A moment bootstrap for the t–J model on the two-leg ladder at n = 1/3

Spin-½ electrons move on an infinite one-dimensional lattice with sites A and B in each cell, and the operators c are projected so that no site is doubly occupied. Each cell's bonds, with the far end's cell offset in brackets, are of two types:
  α (legs): A–A(1), B–B(1), with t = 1, J = 1
  β (rungs): A–B, with t = 0.7, J = 0.49
Each site has three bonds.

  H = Σ_bonds [−t T_ij + J(S_i·S_j − (1/4) n_i n_j)],

with T_ij = Σ_σ (c†_iσ c_jσ + h.c.), n_i = n_i↑ + n_i↓ and S_i the spin at i. There are n = 1/3 electrons per site, or 2/3 per cell, and e is the ground-state energy per site. Which families of operators raise the lower bound on e most?

Bounds on e are rounded outwards (lower ones down, upper ones up), and a tiny safety margin can shift even round values. Gaps and percentages come from the rounded bounds.

For any operators O_a, the matrix ⟨O_a† O_b⟩ is positive semidefinite. The expectation values (moments) of a ground state averaged over the symmetries of H obey this. So the least energy of all symmetric moments that do, and that have the given density, is a lower bound, which a sum of squares certifies. Sites are named by position, so B1 is site B of cell 1. The equation of motion
  [c↑(A1), H] = −[c↑(A0) + c↑(A2)] − 0.7 c↑(B1) − 0.25 [n(A0) + n(A2)] c↑(A1) + 0.5([S(A0) + S(A2)]·σ c(A1))↑ + 0.5 n(A1) [c↑(A0) + c↑(A2)] − (S(A1)·σ [c(A0) + c(A2)])↑ − 0.1225 n(B1) c↑(A1) + 0.245(S(B1)·σ c(A1))↑ + 0.35 n(A1) c↑(B1) − 0.7(S(A1)·σ c(B1))↑
suggests which O to try, with σ the Pauli matrices.

Positive density matrices on single bonds, kept throughout, give e ≥ −0.9001. At that optimum the amplitudes g = ⟨c†_i↑ c_j↑⟩ around a site have Σg² = 3 × 0.1667² ≈ 0.083, within Pauli's limit ⟨n↑⟩(1 − ⟨n↑⟩) = 0.167 × 0.833 ≈ 0.139. Operators are taken from windows: those of radius 0 to 11, counted in bonds, around the site A0 hold 1, 4, 8, 12, …, 40 and 44 sites. Taking as O every c_i and c†_i in the largest window gives −0.8198. That optimum has Σg² = 2 × 0.127² + 0.167² ≈ 0.060. The site is empty, spin up or spin down with probabilities 0.667, 0.1665 and 0.1665, and Cauchy–Schwarz limits Σg² to 0.667 × 0.1665 ≈ 0.111. With windows of radius 0, 1, 2, 3, 5, 8 and 11 this bound is −0.9001, −0.9001, −0.8422, −0.8291, −0.8232, −0.8205 and −0.8198.

Upper bounds come from trial states. Uncorrelated sites, filled at random, have energy −83/2400. A Fermi sea with one fixed spin direction on each site (a net spin of 0.17 per site) gives e ≤ −0.5969. Matrix-product states of bond dimension 16, 40 and 100 give e ≤ −0.6992, −0.7047 and −0.7057. A gap is the distance from a lower bound to −0.7057, relative to the energy −83/2400 + 0.7057 ≈ 0.6711 gained over the uncorrelated sites.

Each round now tries every remaining family and keeps the best. One-site operators fill the window of radius 5, and the others that of radius 4, which has 21 bonds. Here a pair i, j is a bond; a triple i, j, k is any three connected sites; l is two bonds from i; ñ_i = n_i − 2/3. Adjoints and all spin components are included. The 5-site ρ is the density matrix of the sites A0 B0 A1 B1 A2. A ground state also has ⟨[H, O]⟩ = 0, which is tried for number-conserving O of low degree whose equation needs no new moments. Trials above a size limit were skipped. Each entry is the rise of the rounded lower bound, in percent of the distance 0.1141 from −0.8198 to the upper bound, and 0 stands for anything under 0.05.
family | new moments at first | round 1 | round 2 | round 3
{n_i, S_i, c†_i c_j} | 186 | 34.5 | 4.6 | 1.1
c_i c_j | 54 | 0 | 0 | 0
ñ_i c_j | 160 | 23.0 | 8.1 | 2.3
S_i c_j | 235 | 66.5 | 9.7 | kept
S_i S_j | 76 | 0 | 0 | 0
ñ_i ñ_j | 28 | 0 | 0 | 0
ñ_i ñ_j c_k | 771 | 2.2 | 9.1 | not tried
c_i c_j c_k | 383 | 0 | 0 | 0
c†_i c_l | 148 | 0 | 0 | 0
S_i c_l | 346 | 12.7 | 4.0 | 4.6
5-site ρ | 467 | 74.0 | kept | kept
⟨[H, O]⟩ = 0 | 0 | no equations | 0.5 | 0.1
Once 5-site ρ is in, the gain from ñ_i ñ_j c_k grows from 2.2% to 9.1%. Most of what S_i c_j offered in round 1 is also supplied by 5-site ρ. Most of what {n_i, S_i, c†_i c_j} offered in round 1 is also supplied by 5-site ρ.

In the ladder each row adds to those above it. The last columns are some uncertified means at one optimum. Sums and limits use their unrounded values.
added | moments | largest matrix | seconds for this solve alone | lower bound | gap | T_ij on α | S_i·S_j on α | n_i n_j on α | T_ij on β | S_i·S_j on β | Σg² | its Cauchy–Schwarz limit
bonds only | 7 | 2 | <0.1 | −0.9001 | 29% | 0.667 | 0.000 | 0.000 | 0.667 | 0.000 | 0.083 | 0.111
c_i | 49 | 44 | 0.1 | −0.8198 | 17% | 0.506 | −0.060 | 0.080 | 0.667 | 0.000 | 0.060 | 0.111
5-site ρ | 516 | 44 | 0.6 | −0.7354 | 4.4% | 0.518 | −0.014 | 0.046 | 0.507 | −0.041 | 0.050 | 0.111
S_i c_j | 716 | 86 | 1 | −0.7243 | 2.8% | 0.486 | −0.027 | 0.056 | 0.524 | −0.043 | 0.047 | 0.111
S_i c_l | 1271 | 138 | 7 | −0.7191 | 2.0% | 0.481 | −0.026 | 0.063 | 0.518 | −0.045 | 0.046 | 0.111

From the bound −0.7191 after round 3, leaving out c_i costs 0.0514; 5-site ρ costs 0.0138; S_i c_j costs 0.0117; S_i c_l costs 0.0052.

The gap 0.0134 of the best bound splits among the terms of H by the difference of their uncertified means:
term | coefficient per site | mean in the bound | in the best trial state | part of the gap
T_ij on α bonds | −1 | 0.4810 | 0.4662 | 0.0148
S_i·S_j on α bonds | 1 | −0.0261 | −0.0254 | 0.0007
n_i n_j on α bonds | −0.25 | 0.0630 | 0.0696 | −0.0017
T_ij on β bonds | −0.35 | 0.5176 | 0.5140 | 0.0013
S_i·S_j on β bonds | 0.245 | −0.0453 | −0.0513 | −0.0015
n_i n_j on β bonds | −49/800 | 0.0639 | 0.0695 | −0.0003
These approximate parts add up to 0.0133.

Result: −0.7191 ≤ e ≤ −0.7057, a gap of 2.0%. The best mean-field energy found, −0.5969, is too high by 0.1088 to 0.1222.